Bose–Hubbard model on the hyperkagome lattice at fixed chemical potential: moment bootstrap

Each site of the infinite hyperkagome lattice (corner-sharing triangles in three dimensions) holds any number of bosons, n = b†b. A site has 4 neighbours.
H = −Σ_⟨ij⟩ (b_i†b_j + h.c.) + 2 Σ n_i(n_i − 1) + (3/2) Σ n_i.
Bound e, the lowest energy per site over all particle numbers.

Bounds and proved ranges are rounded outwards (lower ends down, upper ends up). Gaps come from the rounded bounds.

For a first lower bound, dropping (b_i − b_j)†(b_i − b_j) ≥ 0 from every bond leaves 2n(n − 1) − (5/2)n on each site. For n = 0, 1, 2, … this convex function starts 0, −5/2, −1, 9/2, so e ≥ −5/2.

Trial states give the upper bounds −1.065 from a mean-field product with ⟨n⟩ = 0.82 and |⟨b⟩| = 0.87; −1.089 from a product of clusters of 3 sites.

The bootstrap works with the moments of a large periodic lattice's ground state, which stays a ground state when averaged over the space group, complex conjugation and the global phase. Let 1 be a neighbour of site 0, and average over the choices. Then
e = (3/2)⟨n⟩ + 2⟨b†²b²⟩ − 4⟨b₀†b₁⟩.
Minimizing this under constraints that the ground state obeys gives a lower bound. For any operators O, the matrix ⟨O†O′⟩ is positive (positivity), and ⟨[H, O]⟩ = 0 (stationarity). As no O can lower the energy, the matrix G(O, O′) = ½⟨O†[H, O′] + O′†[H, O]⟩ is positive too (stability). For example,
G(b, b) = −(3/2)⟨n⟩ − 4⟨b†²b²⟩ + 4⟨b₀†b₁⟩
G(b†, b†) = 3/2 + (19/2)⟨n⟩ + 4⟨b†²b²⟩ − 4⟨b₀†b₁⟩
G(n, n) = 4⟨b₀†b₁⟩
G(b², b²) = −7⟨b†²b²⟩ − 8⟨b†³b³⟩ + 8⟨b₀†²b₀b₁⟩
G(b†b², b†b²) = −(11/2)⟨b†²b²⟩ − (27/2)⟨b†³b³⟩ − 4⟨b†⁴b⁴⟩ + 8⟨b₀†²b₀b₁⟩ + 4⟨b₀†³b₀²b₁⟩
G(b†², b†²) = 14 + 76⟨n⟩ + 55⟨b†²b²⟩ + 8⟨b†³b³⟩ − 16⟨b₀†b₁⟩ − 8⟨b₀†²b₀b₁⟩
G(b, b†b²) = −(11/2)⟨b†²b²⟩ − 4⟨b†³b³⟩ + 4⟨b₀†²b₀b₁⟩

The first rung is positivity for the operators 1, b₀², b₀³, and b, b† and n on site 0 and its 4 neighbours. Later rungs add stationarity and stability, which grow with the moments in use, and these groups of operators with their adjoints (not counting any that the first rung has):
hops (8 operators): b_i†b_j, n_j on bonds at site 0
far (48 operators): b within three steps
two-step (28 operators): b_i†b_k for two-step paths that contain site 0, other than the hops
cubics (42 operators): b_i, n_i b_i, n_i b_j, b_i†b_j² on the hops' bonds
pairs (17 operators): b_i², b_i b_j there
quartics (25 operators): b_i†²b_i², b_i†²b_i b_j, n_i n_j there
integers: ⟨O†(n₀ − m)(n₀ − m − 1)O′⟩ is positive, for m = 0…3 and O of degree 2 or less
Each dual certificate is checked in interval arithmetic. Its residual is controlled by a priori bounds ⟨b†ᵏbᵏ⟩ ≤ 1.7, 1.7, 2.3, 3.6, … for k = 1, 2, …, which follow from G(bᵏ, bᵏ) ≥ 0.

Each row keeps the earlier constraints. Where there was a choice, the first column shows the gap that each candidate would leave, and the best was taken. Gaps to −1.089 are relative to the size of the best trial state's hopping energy, which is 3.07.
gap if added | added | moments | largest matrix | e ≥ | gap | seconds (other candidates excluded)
– | first rung | 9 | 6 | −2.532 | 47% | 0.04
– | stationarity and stability | 15 | 6 | −2.532 | 47% | 0.03
hops 9.7%, far 47%, two-step 15%, cubics 8.9%, pairs 47%, quartics 42%, integers 46% | cubics | 66 | 26 | −1.363 | 8.9% | 0.09
hops 6.5%, far 7.6%, two-step 6.2%, pairs 7.8%, quartics 6.8%, integers 7.0% | two-step | 173 | 34 | −1.279 | 6.2% | 0.2
hops 4.9%, far 5.4%, pairs 5.1%, quartics 4.2%, integers 5.0% | quartics | 509 | 59 | −1.219 | 4.2% | 1
hops 3.6%, far 3.5%, pairs 4.1%, integers 4.1% | far | 1022 | 59 | −1.195 | 3.5% | 5
hops 3.0%, pairs 3.4%, integers 3.4% | hops | 1022 | 67 | −1.180 | 3.0% | 7
pairs 2.9%, integers 2.9% | integers | 1035 | 67 | −1.179 | 2.9% | 6
– | pairs | 1035 | 67 | −1.179 | 2.9% | 7
The last rung has 125 stationarity equations. Its gap is 5.9% without stability, 4.9%* without quartics, 3.9% without two-step, 3.7% without cubics, 3.5% without far, 3.3% without hops, 3.0% without stationarity and still 2.9% without integers or without pairs. An asterisk means that the solver stalled short of the optimum, and the entry is the best that was certified with those constraints or some of them.

Some optimal moments of the first and last rungs follow. They are uncertified, and quantities at an optimum use their unrounded values. Extremizing a moment on the last rung, with the energy held below the best trial state's, proves a range for it. A dash marks a first-rung moment that isn't in e, or a range that wasn't calculated.
moment | first rung | last rung | proved range
⟨n⟩ | 1.12 | 0.85 | 0.74 to 0.93
⟨b†²b²⟩ | 0.14 | 0.36 | 0.26 to 0.43
⟨b₀†b₁⟩ | 1.12 | 0.80 | 0.69 to 0.85
⟨n₀n₁⟩ | – | 0.647 | –
⟨b†³b³⟩ | – | 0.080 | –
At the last optimum, G(b, b†b²)² ≤ G(b, b) G(b†b², b†b²) reads 0.458² ≤ 0.451 × 1.15. The density is strictly between 0 and 1, which excludes a Mott insulator of integer filling. Maximizing e under the same constraints, with no trial state, gives e ≤ −0.029. In all, −1.179 ≤ e ≤ −1.089. Fitted to the last rung's moments, the operator A ≈ b₀ + 0.48n₀b₀ − 0.31 Σ_j b_j + 0.013n₀ Σ_j b_j − 0.035 Σ_j n_j b_j has ⟨A†A⟩ = 0.00050 before rounding, against 0.85 for its first term alone, so its square is a nearly tight constraint.

With stationarity, stability, cubics, two-step and quartics added, at other chemical potentials:
coefficient of Σ n | e ≥ | trial state's e | ⟨n⟩
7/2 | −0.082 | −0.048 | 0.09 to 0.34
5/2 | −0.499 | −0.410 | 0.34 to 0.69
1/2 | −2.22 | −2.05 | 0.93 to 1.25
−1/2 | −3.49 | −3.30 | 1.20 to 1.52